Gap of a valence-bond solid of spins 2 and 1

An infinite chain repeats the sites A, B, C, of spins 2, 1, 2. H = Σhᵢ has P(3) on AB, 4P(3) on BC and P(2) + P(3) + P(4) on CA, where P(J) projects two neighbours on total spin J. Bound the bulk gap Δ.

All bounds are rounded outwards (lower ones down, upper ones up). The percentage width comes from the printed bounds, as does the percentage after “at least”, which is rounded down.

The ground state Ω has n = 1, 1, 3 spin-½ singlets on AB, BC, CA, which caps J at 2, 2, 1, and is unique by the AKLT argument. With x = Sᵢ·Sᵢ₊₁:
AB: J = 1, 2, 3 has x = −3, −1, 2, so h = (x + 3)(x + 1)/15
BC: J = 1, 2, 3 has x = −3, −1, 2, so h = 4(x + 3)(x + 1)/15
CA: J = 0, 1, 2, 3, 4 has x = −6, −5, −3, 0, 4, so h = (x + 6)(x + 5)(x − 2)(x − 3)/180

Upper bounds. The single mode ΣuᵢSᵢᶻΩ is orthogonal to Ω. Sᵢᶻ raises a bond's total spin J by at most 1, so the bond costs K|uᵢ − uᵢ₊₁|², with K the product of the top J's probability, the mean squared matrix element and the first penalty. Correlations are ⟨SᵢᶻSⱼᶻ⟩ = (Sᵢ+1)(Sⱼ+1)/3 times −n/(n+2) for each bond between.
bond | J: probability | squared element | K | −n/(n+2)
AB | 1: 1/2, 2: 1/2 | 2 → 3: 14/45 | 7/45 | −1/3
BC | 1: 1/2, 2: 1/2 | 2 → 3: 14/45 | 28/45 | −1/3
CA | 0: 2/5, 1: 3/5 | 1 → 2: 7/6 | 7/10 | −3/5
For uᵢ = (−1)ⁱ a cell has energy 266/45 and squared norm 104/7, so Δ ≤ 931/2340. Multiplying uᵢ by 4, 2, −1 on A, B, C changes these to 1127/90 and 281/7, so Δ ≤ 0.312. Optimizing a plane wave that alters Ω's matrix-product tensors on 1, 2, 3, 4 sites (12, 42, 210, 678 parameters, 3 s) gives Δ ≤ 0.312, 0.2901, 0.2870, 0.2867 at a phase per cell of π. On 3 sites, waves with Sᶻ = 0, 1, 2 give 0.2870, 0.2870, 0.708.

On three sites the penalized spins of the two bonds overlap by 6j symbols. The lowest sectors of h₁ + h₂ with several states in which both bonds can be penalized:
sites | total spin | bond spins | overlaps | least nonzero level
ABC | 1 | 3 × 3 | [[1/15]] | 225E² − 1125E + 896 = 0, E = (75 − √2041)/30
ABC | 2 | 3 × 3 | [[1/5]] | 25E² − 125E + 96 = 0, E = (25 − √241)/10
ABC | 3 | 3 × 3 | [[2/5]] | 4/5
ABC | 4 | 3 × 3 | [[2/3]] | 9E² − 45E + 20 = 0, E = (15 − √145)/6
BCA | 1 | 3 × 2 | [[1/√15]] | 15E² − 75E + 56 = 0, E = (75 − √2265)/30
BCA | 2 | 3 × 2,3 | [[√10/5,1/5]] | (E − 1)(25E² − 125E + 56) = 0, E = (25 − √401)/10
BCA | 3 | 3 × 2,3,4 | [[2√210/35,√30/10,1/√70]] | 1
BCA | 4 | 3 × 3,4 | [[√30/6,√6/6]] | 1
CAB | 1 | 2 × 3 | [[1/√15]] | 15E² − 30E + 14 = 0, E = (15 − √15)/15
CAB | 2 | 2,3 × 3 | [[√10/5], [1/5]] | (E − 1)(25E² − 50E + 14) = 0, E = (5 − √11)/5
CAB | 3 | 2,3,4 × 3 | [[2√210/35], [√30/10], [1/√70]] | 1
CAB | 4 | 3,4 × 3 | [[√30/6], [√6/6]] | 1
Over all sectors, listed or not, the nonzero levels are at least 0.493 on ABC; 0.4975 on BCA; 0.3366 on CAB. As H² ≥ Σ(hᵢ + hᵢ₊₁)² − Σhᵢ², and h² is at most its largest weight times h, H² ≥ γH holds with γ, set by BC, equal to 0.493 + 0.4975 − 4, which is not positive.

Lower bounds. Let εₘ be the least nonzero level of m consecutive terms with open ends. Terms more than 1 apart commute, so their products are ≥ 0, and ‖h‖ ≤ 4. Squaring the block and adding its translates, as Knabe did, then gives Δ ≥ (mεₘ − 4)/(m − 1), which no length below makes positive. More flexibly, a semidefinite program makes Σᵢⱼhᵢhⱼ/(m − |i − j|) − γΣhᵢ/m + Y⊗1 − 1⊗Y ≥ 0 on the block, where Y acts on the excited states of m − 1 terms, within each total spin. Over all translates Y cancels and only distant products are missing, so H² ≥ γH and Δ ≥ γ.
m | largest matrix | εₘ ≥ | its total spin and sites | unknowns in Y | γ | seconds
2 | 3 | 0.3366 | 2, CAB | 5 | fails (≈ −0.46) | 0.05
3 | 12 | 0.3400 | 2, BCAB | 51 | 0.179 | 0.2
4 | 48 | 0.3287 | 3, ABCAB | 651 | 0.274 | 0.9
5 | 135 | 0.3139 | 2, CABCAB | 8510 | 0.2849 | 115
6 | 564 | 0.3072 | 2, BCABCAB | – | not run | 2

What mattered at m = 4. Each version of that inequality is limited by a worst block state (uncertified), whose products at distance 0, 1, … add up to about the best γ, in units of its energy. With Y = 0 it has 7, 50, 38, 5% of its energy on successive terms, whereas Y forces equal shares, on average over where the block starts.
version | % of its energy in the leading parts of h | products by distance | γ
Y = 0 | CA(2): 48, AB(3): 38, BC(3): 12, CA(3): 2, the rest: <1 | 1.3513, −1.3957, 0.1013, 0.0003 | 0.0572
no products beyond distance 1 | CA(2): 43, AB(3): 41, BC(3): 14, CA(3): 2, the rest: <1 | 1.4309, −1.3583 | 0.0725
full | CA(2): 48, AB(3): 42, BC(3): 9, CA(3): 1 | 1.260, −1.071, 0.081, 0.004 | 0.274

So 0.2849 ≤ Δ ≤ 0.2867, a width of 0.63% of the upper bound. The bound from the best explicit u above is too high by at least 8.8%.